The Jordan–Wigner solution of the XY model on a square

Each site has a spin ½ with Pauli matrices X, Y, Z, and a string is a product of these. Enclose the lowest eigenvalue E₀ of
  (a) H = −3X₁X₂ − 3X₂X₃ − 3X₃X₄ − 3X₁X₄ − Y₁Y₂ − Y₂Y₃ − Y₃Y₄ − Y₁Y₄
  (b) H = −2X₁X₂ + X₂X₃ − 2X₃X₄ − 2X₁X₄ + Y₁Y₂ + 2Y₂Y₃ + Y₃Y₄ + 2Y₁Y₄

Bounds, including intermediate ones, are rounded outwards (lower ones down, upper ones up). Percentages come from the rounded numbers as printed.

(a) Let aⱼ = Z₁⋯Zⱼ₋₁Xⱼ and bⱼ = Z₁⋯Zⱼ₋₁Yⱼ, which all anticommute and square to 1. The parity Π = Z₁Z₂Z₃Z₄ commutes with H. Then X₁X₂ = ia₂b₁, X₂X₃ = ia₃b₂, X₃X₄ = ia₄b₃, X₁X₄ = −ia₁b₄Π, Y₁Y₂ = ia₁b₂, Y₂Y₃ = ia₂b₃, Y₃Y₄ = ia₃b₄, Y₁Y₄ = −ia₄b₁Π. So H = Σ Mⱼₖ iaⱼbₖ in each sector. Rotating the a's and the b's separately makes M diagonal, so the levels are Σ ±ε over its singular values ε. The level −Σε has Π = sign det M, and each change of a sign flips Π.

For Π = 1, M = [[0, −1, 0, 3], [−3, 0, −1, 0], [0, −3, 0, −1], [1, 0, −3, 0]] and MMᵀ = [[10, 0, 0, 0], [0, 10, 0, 0], [0, 0, 10, 0], [0, 0, 0, 10]], with characteristic polynomial x⁴ − 40x³ + 600x² − 4000x + 10000 = (x − 10)⁴. Its roots x = ε² give
  ε² = 10, so ε = √10, four times
As det M = 100, no mode need be excited. The lowest level is −√10 − √10 − √10 − √10 = −4√10 ≈ −12.6491.

For Π = −1, M = [[0, −1, 0, −3], [−3, 0, −1, 0], [0, −3, 0, −1], [−1, 0, −3, 0]] and MMᵀ = [[10, 0, 6, 0], [0, 10, 0, 6], [6, 0, 10, 0], [0, 6, 0, 10]], with characteristic polynomial x⁴ − 40x³ + 528x² − 2560x + 4096 = (x − 16)²(x − 4)². Its roots x = ε² give
  ε² = 16, so ε = 4, twice
  ε² = 4, so ε = 2, twice
As det M = −64, no mode need be excited. The lowest level is −2 − 2 − 4 − 4 = −12.

So E₀ = −4√10 ≈ −12.6491, and the ground state has Π = 1. The term-by-term bound, −16, is 26% too low.

(b) For Π = 1, M = [[0, 1, 0, 2], [−2, 0, 2, 0], [0, 1, 0, 1], [−2, 0, −2, 0]] and MMᵀ = [[5, 0, 3, 0], [0, 8, 0, 0], [3, 0, 2, 0], [0, 0, 0, 8]], with characteristic polynomial x⁴ − 23x³ + 177x² − 464x + 64 = (x − 8)²(x² − 7x + 1). Its roots x = ε² give
  ε² = 8, so ε = 2√2, twice
  ε² = 7/2 − 3√5/2, so 0.381 < ε < 0.382
  ε² = 7/2 + 3√5/2, so 2.618 < ε < 2.619
As det M = −8, the lowest mode must be excited. The lowest level is at least −2.619 − 2√2 − 2√2 + 0.381 = −1119/500 − 4√2 ≥ −7.895 and at most −7.892.

For Π = −1, M = [[0, 1, 0, −2], [−2, 0, 2, 0], [0, 1, 0, 1], [2, 0, −2, 0]] and MMᵀ = [[5, 0, −1, 0], [0, 8, 0, −8], [−1, 0, 2, 0], [0, −8, 0, 8]], with characteristic polynomial x⁴ − 23x³ + 121x² − 144x = x(x − 16)(x² − 7x + 9). Its roots x = ε² give
  ε² = 16, so ε = 4
  ε² = 0, so ε = 0
  ε² = 7/2 − √13/2, so 1.302 < ε < 1.303
  ε² = 7/2 + √13/2, so 2.302 < ε < 2.303
As det M = 0, a zero mode fixes the parity at no cost. The lowest level is at least −1.303 − 2.303 − 4 = −7.606 and at most −7.604.

So −7.895 ≤ E₀ ≤ −7.892, and the ground state has Π = 1. The term-by-term bound, −13, is 65% deeper than this lower bound.